Electrons at fillings 1/7, 1/3 and 4/9 of the n = 1 Landau level, in an inversion layer

Spin-polarized electrons on the infinite plane are confined to the n = 1 Landau level, with ν particles per flux quantum. Lengths are in magnetic lengths ℓ, and energies in e²/ℓ. The Coulomb law is averaged over a frozen Fang–Howard profile of density ∝ z² exp(−z/0.2). The pair potential v(r) has the transform v̂(k) = (2π/k)(8 + 1.8k + 0.12k²)/(8(1 + 0.2k)³). The level's form factor is F = 1 − (1/2)x, with x = k². We bound ε, the least interaction energy per particle less the uniform mean field, in this projected model.

Bounds are rounded outwards: lower ones and their terms down, and upper ones (the trial states' energies) up. Gaps and percentages come from the printed numbers.

The guiding centres Rⱼ have a structure factor s = ⟨|Σⱼ exp(ik·Rⱼ)|²⟩/N ≥ 0, averaged over angles and without the mean density's peak. Write x = k² and [f] = ∫s f exp(−x/2) dx. A particle has on average aₘ = 2ν − 2(−1)ᵐ + [Lₘ] ≥ 0 partners of relative angular momentum m, with Laguerre's Lₘ(x). The statistics make aₘ = 0 for even m. With U = (1 − (1/2)x)² v̂/(4π), ε = ε₀ + [U]/2, where ε₀ = −½∫U exp(−x/2) dx = −0.35620, rounded down. Since s ≥ 0, any W ≤ U has [W] ≤ [U]. A certificate is a W whose moment the constraints bound from below. Interval arithmetic proves each inequality for all x > 0.

Those are the pair constraints. For three-fermion operators O, ⟨O†O + OO†⟩ ≥ 0 gives matrix conditions on the same unknowns. T2 is for a pair with odd m and a hole with angular momentum j about it, up to some m + j. Its diagonal is aₘ/4 + [ψ] ≥ 1, where ψ = 2(i!/(i + l)!) xˡ Lᵢ⁽ˡ⁾(x)² exp(−x/2), i = min(m, j) and l = |m − j|. T1 is for three particles, up to some total angular momentum, and starts with 3a₁ + a₃ ≥ 16 − 16/(3ν).

ν = 1/7.
W = 0.1722L₀ + 0.0811L₁ + 0.0981L₂ + 0.0397L₃ + 0.015L₄ + 0.0051L₅ = 0.4112 − 0.4819x + 0.3582x²/2 − 0.1507x³/6 + 0.0405x⁴/24 − 0.0051x⁵/120 ≤ U

x | 0.5 | 1.3 | 2 | 5.1 | 7 | 13.1
U | 0.3120 | 0.0370 | 0 | 0.2755 | 0.5617 | 1.670
W | 0.2120 | 0.0369 | −0.0115 | 0.2751 | 0.5362 | 1.670

So [W] = 0.3188 − 0.8224ν + 0.0811a₁ + 0.0397a₃ + 0.0051a₅, and ε ≥ −0.35620 + 0.10065 = −0.25555.

ν = 1/3. Use T2 for m = 1 and j = 2, with ψ = x(2 − x)² exp(−x/2). The optimum with pair constraints alone violates it, with a₁/4 + [ψ] = 0.771.
W = 0.0455L₀ + 0.0063L₁ + 0.0379L₂ + 0.0043L₃ + 0.0252ψ = 0.094 − 0.095x + 0.0508x²/2 − 0.0043x³/6 + 0.0252ψ ≤ U

x | 0.5 | 1 | 1.9 | 4 | 6.8 | 12.2
U | 0.3120 | 0.0897 | 0.0006 | 0.1376 | 0.5295 | 1.496
W | 0.0748 | 0.0390 | 0.0005 | 0.1291 | 0.5289 | 1.486

So [W] = 0.1708 − 0.188ν + 0.0043a₃ + 0.0252(a₁/4 + [ψ] − 1), and ε ≥ −0.35620 + 0.05406 = −0.30214.

ν = 4/9. Use T2 for m = 1 and j = 2, with ψ = x(2 − x)² exp(−x/2). The optimum with pair constraints alone violates it, with a₁/4 + [ψ] = 0.690.
W = 0.0552L₀ + 0.01585L₁ + 0.0399L₂ + 0.0045L₃ + 0.0298ψ = 0.11545 − 0.10915x + 0.0534x²/2 − 0.0045x³/6 + 0.0298ψ ≤ U

x | 0.5 | 1 | 1.7 | 4 | 7 | 12.7
U | 0.3120 | 0.0897 | 0.0057 | 0.1376 | 0.5617 | 1.592
W | 0.0936 | 0.0503 | 0.0053 | 0.1226 | 0.5599 | 1.575

So [W] ≥ 0.08787 + 0.0017a₃ + 0.0298(a₁/4 + [ψ] − 1) + 0.0028(3a₁ + a₃ − 4), and ε ≥ −0.35620 + 0.04393 = −0.31227.

Upper bounds come from Hartree–Fock states. Uniform occupation gives νε₀, and each density wave adds its direct energy less its exchange.

State | ν = 1/7 | ν = 1/3 | ν = 4/9
uniform occupation | −0.0508 | −0.1187 | −0.1583
stripes | −0.2008 (period 6.1) | −0.2588 (period 5.1) | −0.2782 (period 5.1)
triangular Wigner crystal | −0.2368 | −0.2710 | −0.2784
triangular crystal of 2-particle bubbles | −0.1643 | −0.2673 | −0.2851
triangular crystal of 3-particle bubbles | – | −0.2395 | −0.2756

Optimized lower bounds follow, first from the pair constraints up to a given m, and last with one group of them left out.

Constraints | ν = 1/7 | ν = 1/3 | ν = 4/9 | Time
s ≥ 0 alone | −0.3562 | −0.3562 | −0.3562 | –
m ≤ 1 | −0.3562 | −0.3562 | −0.3562 | 0.03 s
m ≤ 3 | −0.2743 | −0.3051 | −0.3165 | 0.04 s
m ≤ 5 | −0.2555 | −0.3044 | −0.3164 | 0.06 s
m ≤ 7 | −0.2493 | −0.3038 | −0.3163 | 0.06 s
m ≤ 11 | −0.2470 | −0.3037 | −0.3160 | 0.08 s
m ≤ 15 | −0.2469 | −0.3036 | −0.3159 | 0.09 s
m ≤ 19 | −0.2469 | −0.3036 | −0.3159 | 0.1 s
pairs and T1 to 15 | −0.2469 | −0.3036 | −0.3101 | 0.2 s
pairs and T2 to 4 | −0.2469 | −0.3019 | −0.3118 | 0.1 s
pairs and T2 to 10 | −0.2469 | −0.2963 | −0.3064 | 0.3 s
pairs and T1 to 15 and T2 to 16 | −0.2466 | −0.2934 | −0.3039 | 1.2 s
m ≤ 19 without the statistics' zeros | −0.2469 | −0.3038 | −0.3162 | –
m ≤ 19 without aₘ ≥ 0 | −0.2974 | −0.3105 | −0.3181 | –

With gaps relative to the best trial state's gain over uniform occupation:
At ν = 1/7, −0.2466 ≤ ε ≤ −0.2368 (5.3%); T1 and T2 close 3.0% of the gap that pairs leave.
At ν = 1/3, −0.2934 ≤ ε ≤ −0.2710 (15%); T1 and T2 close 31% of the gap that pairs leave.
At ν = 4/9, −0.3039 ≤ ε ≤ −0.2851 (15%); T1 and T2 close 39% of the gap that pairs leave.

The first amplitudes at the relaxations' optima are uncertified, and 0 means under 0.0005.

m | 1 | 3 | 5 | 7
pseudopotential Vₘ | 0.399 | 0.304 | 0.230 | 0.192
ν = 1/7: aₘ with pair constraints | 0 | 0 | 0 | 0
with T1 and T2 | 0 | 0 | 0 | 0
in the best trial state | 0 | 0.01 | 0.10 | 0.39
ν = 1/3: aₘ with pair constraints | 0.13 | 0 | 5.01 | 1.35
with T1 and T2 | 0.61 | 0 | 2.84 | 1.51
in the best trial state | 0.28 | 1.40 | 2.08 | 1.52
ν = 4/9: aₘ with pair constraints | 1.01 | 0 | 5.18 | 1.70
with T1 and T2 | 1.20 | 0.61 | 3.04 | 1.93
in the best trial state | 1.26 | 1.22 | 1.97 | 2.29